Pairing of 37 active spin-½ fermions in an evenly spaced ladder of 10-fold levels: quasi-spin bounds

The model keeps six levels at ε = 0, 1, 2, 3, 4, 5 (in model units), with room for 5, 5, 5, 5, 5, 5 time-reversed pairs. Of the 37 spin-½ fermions, one in level 4 stays unpaired (seniority 1), and its fixed energy 3 is left out. With p_j pairs in level j, and S₊ = Σ S_j₊ creating a pair in any state,
H = 2 p₂ + 4 p₃ + 6 p₄ + 8 p₅ + 10 p₆ − G S₊S₋, G = 0.08.
Bound the lowest energy E in this sector.

Bounds are rounded outwards (lower ones down, upper ones up), and the terms that go into them to the safe side. Gaps come from the printed numbers, unless stated otherwise.

Blocking leaves Ω = 5, 5, 5, 4, 5, 5 places for 18 pairs. The levels are quasi-spins 5/2, 5/2, 5/2, 2, 5/2, 5/2, with S_j₊S_j₋ = p_j(Ω_j − p_j + 1). The Fermi sea p = (5, 5, 5, 3, 0, 0) gives E ≤ 48 − 0.08·(5·1 + 5·1 + 5·1 + 3·2) = 46.32. The total quasi-spin is ≤ 29/2, so its Casimir gives S₊S₋ ≤ 18·12 = 216 and E ≥ 48 − 0.08·216 = 30.72. The state φ that attains 216 fills each level to 18/29, and has energy (18/29)·144 − 17.28 ≤ 72.100.

Schur complement. The state φ draws 18 of 29 places without replacement, so its energy variance is (18·11/28)·[1064/29 − (144/29)²] ≤ 85.0926. Orthogonal to φ the quasi-spin is ≤ 27/2, so S₊S₋ ≤ 17·11 and H ≥ 48 − 0.08·187 = 33.04. With φ's energy rounded down, the lower root of (72.0993 − E)(33.04 − E) = 85.0926 gives E ≥ 30.971.

Two-level pieces. Write H as a sum of five pieces, each with one step of the spectrum and a share of G, so that E is at least the sum of their minima. With q pairs above level k, a piece is tridiagonal in q, for two quasi-spins that Perron–Frobenius makes maximal.
k | piece | quasi-spins | q | lowest ≥
1 | 2 q − 0.0008 S₊S₋ | 5/2, 12 | 13 to 18 | 25.8709
2 | 2 q − 0.0008 S₊S₋ | 5, 19/2 | 8 to 18 | 15.9148
3 | 2 q − 0.036 S₊S₋ | 15/2, 7 | 3 to 14 | 3.4798
4 | 2 q − 0.0416 S₊S₋ | 19/2, 5 | 0 to 10 | −2.2080
5 | 2 q − 0.0008 S₊S₋ | 12, 5/2 | 0 to 5 | −0.1011
Piece 1 has diagonal (25.8712, 27.8704, 29.8728, 31.8784, 33.8872, 35.8992) and off-diagonal −0.0008·(√770, √1200, 36, √1088, √630). Shifted by −25.8709, its pivots are 0.000300, 0.357, 4.00, 6.01, 8.02, 10 > 0.
Piece 5 has diagonal (−0.1008, 1.8872, 3.8784, 5.8728, 7.8704, 9.8712) and off-diagonal −0.0008·(√630, √1088, 36, √1200, √770). Shifted by 0.1011, its pivots are 0.000300, 0.644, 3.98, 5.97, 7.97, 10 > 0.
Summing all five, E ≥ 42.956.

Pair vibrations (RPA). Close the lowest four levels, with 19 pairs and energy 54. Let b = S_j₋/√Ω_j above and S_j₊/√Ω_j below. Then b†b is at most the number of excitations and [b, b†] ≤ 1, so Bogoliubov's sum of squares for true bosons, if stable, still bounds H from below. Give the bosons the coupling 0.071, and bound the other 0.009 of G by the Casimir. The modes solve
5/z + 5/(z − 2) + 5/(z − 4) + 4/(z − 6) + 5/(8 − z) + 5/(10 − z) = 1/0.071.
At z = 6.8903 the left side is at most 0.725658 + 1.022433 + 1.729925 + 4.492868 + 4.505723 + 1.607873 < 1/0.071, so this chemical potential is stable, and the roots below that are ≤ 0.2798, 2.3442, 4.4471 and 6.8903. Their shifts from the closed levels give the zero-point energy, and the missing pair counts at the chemical potential, so E ≥ 54 − 6.8903 − (0.2798 − 0) − (2.3442 − 2) − (4.4471 − 4) − (6.8903 − 6) − 0.009·216 ≥ 43.204.

Barta. No off-diagonal element of H is positive, so E is at least the least local energy Hψ/ψ of any ψ > 0. With the amplitude Π x_j^p_j on each placement of the 18 pairs, Hψ/ψ = Σ 2ε_j p_j − G[18 + (Σ p_j/x_j)(Σ (Ω_j − p_j) x_j)]. For x = 1, 0.79, 0.6, 0.4, 0.11, 0.11, the five lowest of the 2,651 fillings p and the highest are
(5, 5, 5, 3, 0, 0): 48 − 0.08·(18 + 27.1625·1.5) ≥ 43.300
(5, 5, 5, 0, 3, 0): 54 − 0.08·(18 + 46.9352·2.37) ≥ 43.661
(5, 5, 5, 2, 1, 0): 50 − 0.08·(18 + 33.7534·1.79) ≥ 43.726
(5, 5, 5, 1, 2, 0): 52 − 0.08·(18 + 40.3443·2.08) ≥ 43.846
(5, 5, 3, 0, 5, 0): 62 − 0.08·(18 + 61.7837·3.35) ≥ 44.001
(0, 4, 5, 4, 0, 5): 102 − 0.08·(18 + 68.8512·6.34) ≥ 65.638
So E ≥ 43.300.

The projected BCS state (S₁₊ + 0.71 S₂₊ + 0.41 S₃₊ + 0.13 S₄₊ + 0.024 S₅₊ + 0.013 S₆₊)¹⁸|blocked⟩/18! has a squared norm of about 1.48×10⁻¹⁰, the t¹⁸ coefficient of (1 + t)⁵ (1 + 0.5041 t)⁵ (1 + 0.1681 t)⁵ (1 + 0.0169 t)⁴ (1 + 0.000576 t)⁵ (1 + 0.000169 t)⁵. It has ⟨p⟩ ≈ 4.97, 4.95, 4.84, 2.89, 0.271, 0.0814 and, from unrounded values, Σ 2ε_j⟨p_j⟩ ≤ 49.56402 and ⟨S₊S₋⟩ ≥ 49.90732, so E ≤ 49.56402 − 0.08·49.90732 ≤ 45.5715. Barta's least and greatest local energies Hψ/ψ for a converged ψ > 0 (2,651 components, 0.1 s) give 45.5035 ≤ E ≤ 45.5036, with ⟨p⟩ ≈ 4.97, 4.95, 4.85, 2.87, 0.276, 0.0800. That upper bound is a gain of 0.8164 on the sea, of which this projected state misses 8.3%.

The column G = 0.08 gives the gap from each lower bound above to 45.5036, as a share of that gain. The other two use their own gains, and retuned, unrounded bounds.
method | G = 0.02 | G = 0.08 | G = 0.32 | time
Casimir | 13180% | 1811% | 108% | <1 ms
Schur | 17977% | 1780% | 85% | <1 ms
two-level pieces | 1254% | 312% | 15% | 0.2 s
bosons | 151% | 282% | 67% | 0.2 s
Barta | 764% | 270% | 11% | 0.1 s